A Landau-level droplet of nine bosons at L = 43 with Coulomb repulsion: bounds from smaller clusters

Nine bosons in the plane are restricted to one Landau level, with orbitals of angular momentum 0, 1, 2, … and total angular momentum L = 43, which leaves 19,720 states. A pair of relative angular momentum m (even) has the energy V_m = (2m − 1)!!/(2m)!!, which is 1/r in the lowest level, scaled. Bound the least interaction energy E.

Bounds are rounded outwards (lower ones down, upper ones up), the certificate's constant down, and the first term of each S(x) up. Gaps come from the printed numbers.

The energy is Σ V_m n_m, where n_m ≥ 0 is the mean number of pairs with that m, so conditions on the n_m bound it from below. The m of the 36 pairs sum to 9/2 times the part of L that isn't in the centre of mass, so Σ m n_m ≤ 9·43/2 = 193.5, a mean m ≤ 43/8. The optimum, on the convex hull of V_m, is n₄ = 11.25 and n₆ = 24.75, with V₄ = 35/128 and V₆ = 231/1024, so E ≥ 11.25·(35/128) + 24.75·(231/1024) → 8.65.

The guiding-centre structure factor at wave number √x is a mean square. Averaged over directions, that says S(x) = 4.5 exp(x/2) + Σ n_m L_m(x) ≥ 0, with Laguerre's L_m. With the first term rounded up, that optimum has S(0.6) ≈ 6.08 + 11.25·(−0.459) + 24.75·(−0.543) ≈ −12.5. Imposing it at 19 points up to x = 5 gives 10.50, at n₀ ≈ 0.443, n₂ ≈ 17.53, n₆ ≈ 4.23, n₈ ≈ 10.02 and n₁₄ ≈ 3.78 (rounded afterwards). The rounded certificate is V_m ≥ 0.572 − 0.0359 m + 0.358 L_m(0.7) + 0.0687 L_m(2) + 0.00122 L_m(2.5) for m = 0, 2, …, 42, so E ≥ 36·0.572 − 0.0359·193.5 − 0.358·6.39 − 0.0687·12.24 − 0.00122·15.71 ≥ 10.49. The unrounded certificate, which isn't printed, proves the stronger 10.50.

Clusters give another bound. Let e_k(M) be the least energy of k particles with angular momentum M. Any k of the nine have the same energy per pair as the whole, and a mean internal M ≤ 43(k − 1)/8, so the lower convex hull of e_k over all M ≤ 43 bounds that energy. Only M near the mean are listed, but the hull also takes in the others, bounded by diagonalization or by the hull for k − 1.
k = 3, mean M ≤ 43/4: for M = 6 to 15, e₃ ≥ 0.9897, 0.9897, 0.9259, 0.8102, 0.8102, 0.7854, 0.6984, 0.6984, 0.6811, 0.6234. The hull rests on M = 9 and 12, so E ≥ (36/3)·[(5/12)·0.8102 + (7/12)·0.6984] ≥ 8.93.
k = 4, mean M ≤ 129/8: for M = 12 to 21, e₄ ≥ 1.8092, 1.8092, 1.7522, 1.672, 1.569, 1.569, 1.5241, 1.4919, 1.3977, 1.3977. The hull rests on M = 16 and 20, so E ≥ (36/6)·[(31/32)·1.569 + (1/32)·1.3977] ≥ 9.38.
k = 5, mean M ≤ 43/2: for M = 17 to 26, e₅ ≥ 3.4164, 3.3452, 3.2743, 2.8069, 2.8069, 2.7548, 2.6842, 2.5985, 2.5203, 2.5203. The hull rests on M = 20 and 25, so E ≥ (36/10)·[(7/10)·2.8069 + (3/10)·2.5203] ≥ 9.79.

From above, the best single configuration, in the orbitals 0² 5⁶ 13¹ (exponents are occupations), has n₀, n₂, …, n₁₄ ≈ 5.83, 10.94, 6.32, 2.65, 3.41, 4.56, 0.06, 0.46 and, from all its unrounded n_m, E ≤ 14.06. Diagonalization gives 2.91, 11.79, 5.20, 4.97, 4.20, 2.84, 1.82, 1.04 and E ≤ 11.82.
bound | largest matrix | E ≥ | gap/11.82 | time
pairs | 1 | 8.65 | 27% | –
pairs and S(x) | 1 | 10.50 | 11% | 20 ms
k = 3 | 27 | 8.93 | 24% | 10 ms
k = 4 | 206 | 9.38 | 21% | 50 ms
k = 5 | 1226 | 9.79 | 17% | 2 s

For L = 40 to 45, the best of these methods, rerun at each L, put E in [10.98, 12.23], [10.82, 12.13], [10.66, 11.83], [10.50, 11.82], [10.34, 11.44], [10.18, 11.41].